A particle in a polyiamond of 37 triangles

·· ·· ·· ·· ▲A ▼B ▲C ·· ·· ··
·· ·· ▼D ▲E ▼F ▲G ▼H ▲I ·· ··
▲J ▼K ▲L ▼M ▲N ▼O ▲P ▼Q ▲R ▼S
▼T ▲U ▼V ▲W ▼X ▲Y ▼Z ▲a ▼b ▲c
·· ▼d ▲e ▼f ▲g ▼h ▲i ▼j ▲k ··

These equilateral triangles of side 1 are joined along their common edges. Bound the lowest eigenvalue λ₁ of the continuum −∇² with hard walls. How much must be known about the higher levels?

Bounds are rounded outwards (lower ones down, upper ones up), and the tabulated levels μ are rounded down and Ritz values up. Gaps come from the printed bounds.

The area is 37√3/4, so Faber–Krahn gives λ₁ ≥ 1.134. Along the three lattice directions, chord lengths ℓ are at most (5, 5, 5) in O; (5, 5, 4) in M, N, P, X and Z; (5, 4, 4) in Q and Y. Each chord costs at least π²/ℓ², |∇ψ|² is 2/3 of the three squared derivatives' sum, and no triangle, listed or not, has a smaller Σ1/ℓ² than the first, so λ₁ ≥ (2π²/3)(1/25 + 1/25 + 1/25) ≥ 0.7895.

Crouzeix–Raviart functions are linear on each triangle and match only at edge midpoints. Their lowest level μ obeys μu = 16u − 4s, where s sums u over the other edges of an edge's two triangles. By Collatz–Wielandt, the largest s/u for any positive u on the 46 inner edges bounds μ from below:

edge | u | s | s/u ≤
AB | 12 | 31 + 10 = 41 | 3.417
AF | 31 | 12 + 47 + 55 = 114 | 3.678
BC | 10 | 12 + 25 = 37 | 3.700
CH | 25 | 10 + 51 + 31 = 92 | 3.680
DE | 29 | 47 + 59 = 106 | 3.656
EF | 47 | 31 + 29 + 59 + 55 = 174 | 3.703
EM | 59 | 29 + 47 + 61 + 80 = 217 | 3.678
FG | 55 | 31 + 47 + 51 + 75 = 204 | 3.710
GH | 51 | 25 + 55 + 75 + 31 = 186 | 3.648
GO | 75 | 55 + 51 + 88 + 83 = 277 | 3.694
HI | 31 | 25 + 51 + 38 = 114 | 3.678
IQ | 38 | 31 + 66 + 44 = 141 | 3.711
JK | 12 | 9 + 34 = 43 | 3.584
JT | 9 | 12 + 19 = 31 | 3.445
KL | 34 | 12 + 61 + 53 = 126 | 3.706
LM | 61 | 59 + 34 + 53 + 80 = 226 | 3.705
LV | 53 | 34 + 61 + 41 + 60 = 196 | 3.699
MN | 80 | 59 + 61 + 88 + 88 = 296 | 3.700
NO | 88 | 75 + 80 + 88 + 83 = 326 | 3.705
NX | 88 | 80 + 88 + 76 + 82 = 326 | 3.705
OP | 83 | 75 + 88 + 66 + 79 = 308 | 3.711
PQ | 66 | 38 + 83 + 79 + 44 = 244 | 3.697
PZ | 79 | 83 + 66 + 78 + 66 = 293 | 3.709
QR | 44 | 38 + 66 + 22 + 36 = 162 | 3.682
RS | 22 | 44 + 36 = 80 | 3.637
Rb | 36 | 44 + 22 + 45 + 22 = 133 | 3.695
TU | 19 | 9 + 41 + 20 = 70 | 3.685
UV | 41 | 53 + 19 + 20 + 60 = 152 | 3.708
Ud | 20 | 19 + 41 + 13 = 73 | 3.650
VW | 60 | 53 + 41 + 76 + 52 = 222 | 3.700
WX | 76 | 88 + 60 + 52 + 82 = 282 | 3.711
Wf | 52 | 60 + 76 + 26 + 31 = 193 | 3.712
XY | 82 | 88 + 76 + 78 + 62 = 304 | 3.708
YZ | 78 | 79 + 82 + 62 + 66 = 289 | 3.706
Yh | 62 | 82 + 78 + 34 + 33 = 227 | 3.662
Za | 66 | 79 + 78 + 45 + 43 = 245 | 3.713
ab | 45 | 36 + 66 + 43 + 22 = 167 | 3.712
aj | 43 | 66 + 45 + 26 + 19 = 156 | 3.628
bc | 22 | 36 + 45 = 81 | 3.682
de | 13 | 20 + 26 = 46 | 3.539
ef | 26 | 52 + 13 + 31 = 96 | 3.693
fg | 31 | 52 + 26 + 34 = 112 | 3.613
gh | 34 | 62 + 31 + 33 = 126 | 3.706
hi | 33 | 62 + 34 + 26 = 122 | 3.697
ij | 26 | 43 + 33 + 19 = 95 | 3.654
jk | 19 | 43 + 26 = 69 | 3.632

So μ ≥ 16 − 4×245/66 = 38/33, from Za. Liu's bound 1/λ₁ ≤ 1/μ + (0.1893h)² allows for what such functions miss on triangles of side h. With h = 1 it gives λ₁ ≥ 1.105. From above, take a continuous piecewise linear ψ with these values on the lattice with h = 1/2, where dots lie on the wall:

                     ·   ·   ·
                   ·   3   3   ·
         ·   ·   ·   5   7   5   ·
           ·   3   8  11  11   7   ·
     ·   ·   ·  10  15  16  13   7   ·   ·   ·
   ·   3   6  11  16  19  18  14   8   2   ·
 ·   2   6  11  16  20  20  17  12   6   ·
   ·   4   9  14  17  19  17  13   7   2   ·
     ·   5   9  12  14  14  12   7   ·   ·   ·
       ·   4   6   7   8   7   5   2   ·
         ·   ·   ·   ·   ·   ·   ·   ·   ·

With Σψ² = 6869 and Σψψ′ = 18813 over neighbouring pairs, λ₁ ≤ 32(20607 − 18813)/(20607 + 18813) ≤ 1.457. On finer meshes, the same two methods give:

h | edges | μ | lower | upper | gap/upper | time
1/2 | 203 | 1.309 | 1.293 | 1.446 | 11% | 10 ms
1/4 | 850 | 1.34405 | 1.340 | 1.394 | 3.9% | 20 ms
1/8 | 3476 | 1.3574 | 1.356 | 1.377 | 1.5% | 70 ms
1/16 | 14056 | 1.3627 | 1.3624 | 1.3704 | 0.58% | 0.7 s (also bounding λ₂ to λ₅)

The finest mesh also proves λ₂ ≥ ρ = 3.03. For a normalized trial state u of energy Λ < ρ and a field σ with div σ = −Λu, let η² = ∫|σ − ∇u|². Lehmann–Goerisch gives 1/λ₁ ≤ 1/Λ + ρη²/(Λ²(ρ − Λ)).

degree | triangles | η² | lower | upper Λ | gap/upper | time
2 | 148 | 0.0143 | 1.350 | 1.3766 | 1.9% | 10 ms
4 | 148 | 0.0036 | 1.3621 | 1.3687 | 0.48% | 20 ms
2 | 256, graded | 0.00195 | 1.3645 | 1.36813 | 0.27% | 20 ms
4 | 364, graded | 1.7×10⁻⁵ | 1.366394 | 1.3664253 | 0.0023% | 50 ms

Keep degree 4 without grading, whose lowest Ritz values are 1.3687, 3.040, 3.540 and 5.379. With n states, ρ must bound level n + 1 and exceed the n-th of these.

n | source of ρ | ρ | λ₁ ≥ | gap/1.3687
1 | two equal discs (Krahn–Szegő) | 2.26 | 1.3595 | 0.67%
1 | h = 1/2 | 2.85 | 1.3617 | 0.51%
1 | h = 1/4 | 2.98 | 1.3620 | 0.49%
1 | h = 1/16 | 3.03 | 1.3621 | 0.48%
2 | h = 1/16 | 3.52 | 1.3627 | 0.44%
4 | h = 1/16 | 6.10 | 1.3640 | 0.34%